The saturation field of the Hubbard model with exchange on the edge-centred cubic lattice

Spin-½ electrons move on an infinite three-dimensional lattice with sites A, B, C and D in each cell. Each cell's bonds, with the far end's cell offset in brackets, are A–B, A–C, A–D, B–A(1,0,0), C–A(0,1,0), D–A(0,0,1). Coordination numbers are 6 for A, and 2 for B, C and D.

  H = Σ_bonds [−t T_ij + J S_i·S_j] + Σ_sites (U/2) q_i²,

with T_ij = Σ_σ (c†_iσ c_jσ + h.c.), q_i = n_i − 1 and S_i the spin at i. Here t = 1, J = 0.5 and U = 12. There is n = 1 electron per site. A field adds −ω times the total Sᶻ. What is the least ω = ω_c at which the state with all spins up is a ground state?

Bounds are rounded outwards (lower ones down, upper ones up), and Lanczos's values of Δ up; a tiny safety margin can shift even round values. Percentages come from the printed bounds.

A lower bound on ω_c. The polarized state cannot hop, and is an eigenstate of H with energy 0.1875 per site. If one flipped spin changes H by Δ, a dilute gas of them wins for ω < −Δ. Apply 3 S⁻_A − S⁻_B − S⁻_C − S⁻_D, summed over the cells R with phase exp(ik·R) at k = (0, 0, 0). Lanczos's recursion from this state has the diagonal elements −2, 11.125, 34/3, 1520/147, 80134/6811 and squared couplings 16, 12, 245/36, ≈20.008. Numbers marked ≈ are rounded from exact fractions, which the later steps use. Two vectors give Δ = 4.5625 − √(11025/256 + 16) ≤ −3.1229, and further ones −3.1864, −3.1888 and −3.1891.
A larger basis has every configuration, up to translation, that H reaches in a few steps from a flip within one site. With 112 of them, the lowest Δ is about −3.189 at k = (0, 0, 0), −3.093 at (0, 0, π/2), −2.989 at (0, 0, π), −2.750 at (0, π, π), −2.681 at (2π/3, 2π/3, 2π/3), −2.607 at (π, π, π/2) and −2.435 at (π, π, π). At k = (0, 0, 0) the proved bounds are:
steps | configurations | ω_c is at least
1 | 16 | 3.1229
2 | 52 | 3.1865
3 | 112 | 3.1889
4 | 268 | 3.1891
Going on to 780 configurations adds nothing at this precision.
The flip can also fall apart. A hole at k = (0, 0, 0) changes H by at most 2.0269, and a distant down electron at k = (0, 0, 0) by at most 2.0269, which together prove nothing.

An upper bound. Spread the terms of one cell of H − ωSᶻ over equivalent places in a cluster operator h. The whole is then a positive sum of symmetric copies of h, so if all spins up is lowest in each, it is an exact ground state. The table has the least ω for which this was proved, with each type of term's total shared equally and with the shares optimized. The equivalent sites are B ~ C ~ D. Sites are named by position, so B100 is site B of cell (1,0,0).
row | sites | bonds | equal weights | optimized | excess over 3.1891 | seconds
(a) | A000 B000 | 1 | 4.904 | 4.904 | 54% | <0.1
(b) | A000 B000 C000 | 2 | 4.509 | 4.509 | 41% | <0.1
(c) | A000 B000 A100 | 2 | 3.947 | 3.947 | 24% | <0.1
(d) | A000 B000 C000 D000 | 3 | 4.216 | 4.216 | 32% | <0.1
(e) | A000 B000 C000 A010 | 3 | 4.865 | 3.771 | 18% | 0.1
(f) | B010 C100 A110 B110 C110 | 4 | 3.988 | 3.988 | 25% | 0.1
(g) | A000 B000 C000 A010 A100 | 4 | 4.751 | 3.700 | 16% | 0.3
(h) | B011 C101 D110 A111 B111 C111 | 5 | 3.805 | 3.805 | 19% | 0.5
(i) | A000 B000 C000 D000 A001 A010 | 5 | 5.759 | 3.568 | 12% | 1
(j) | B011 C101 D110 A111 B111 C111 D111 | 6 | 3.655 | 3.655 | 15% | 2

Row (a), with sites numbered from 1 as listed, has bonds 12. At ω = 4.91, take
  h = −6 T_12 + 3 S_1·S_2 + 6 q_1² + 18 q_2² − 4.91 Sᶻ_1 − 14.73 Sᶻ_2.
All spins up has −9.07. With Sᶻ lower by ½, 1, 3/2, … the lowest levels exceed that by about 5.79, 0.008, 19.01, 19.64. So ω_c ≤ 4.91. The table's 4.904 has a separate certificate, not shown, with less rounded coefficients.

Row (b) has bonds 12 13. At ω = 4.51, take
  h = −6(T_12 + T_13)/2 + 3(S_1·S_2 + S_1·S_3)/2 + 6 q_1² + 18(q_2² + q_3²)/2 − 4.51 Sᶻ_1 − 13.53(Sᶻ_2 + Sᶻ_3)/2.
All spins up has −8.27. The levels exceed that by about 4.95, 0.002, 9.68, 7.36, 17.77, 18.04. So ω_c ≤ 4.51. The table's 4.509 has a separate certificate.

Row (g) has bonds 12 13 25 34. At ω = 3.7, take
  h = −3.673(T_12 + T_13)/2 − 2.327(T_25 + T_34)/2 + 1.216(S_1·S_2 + S_1·S_3)/2 + 1.784(S_2·S_5 + S_3·S_4)/2 + 6.041 q_1² − 0.041(q_4² + q_5²)/2 + 18(q_2² + q_3²)/2 − 1.85 Sᶻ_1 − 1.85(Sᶻ_4 + Sᶻ_5)/2 − 11.1(Sᶻ_2 + Sᶻ_3)/2.
All spins up has −6.65. The levels exceed that by about 0.09, 0.0003, 0.12, 0.14, 0.55, 0.66, 6.70, 7.57, 13.85, 14.80. So ω_c ≤ 3.7.

Row (i) has bonds 12 13 14 36 45. At ω = 3.57, take
  h = −0.614 T_12 − 3.303(T_13 + T_14)/2 − 2.083(T_36 + T_45)/2 − 0.24 S_1·S_2 + 1.128(S_1·S_3 + S_1·S_4)/2 + 2.112(S_3·S_6 + S_4·S_5)/2 + 6.106 q_1² − 0.106(q_5² + q_6²)/2 + 0.571 q_2² + 17.429(q_3² + q_4²)/2 − 1.614 Sᶻ_1 − 1.956(Sᶻ_5 + Sᶻ_6)/2 + 0.005 Sᶻ_2 − 10.715(Sᶻ_3 + Sᶻ_4)/2.
All spins up has −6.39. The levels exceed that by about 0.06, 0.001, 0.06, 0.004, 0.10, 0.14, 0.50, 0.62, 6.41, 7.34, 13.28, 14.28. So ω_c ≤ 3.57. The table's 3.568 has a separate certificate.

Row (i) is best, and equal weights reach only 3.655. Result: 3.1891 ≤ ω_c ≤ 3.568. So no larger complex can lie more than 0.3789 per flip below the best of the trial states. The upper bound comes from the separate certificate for row (i).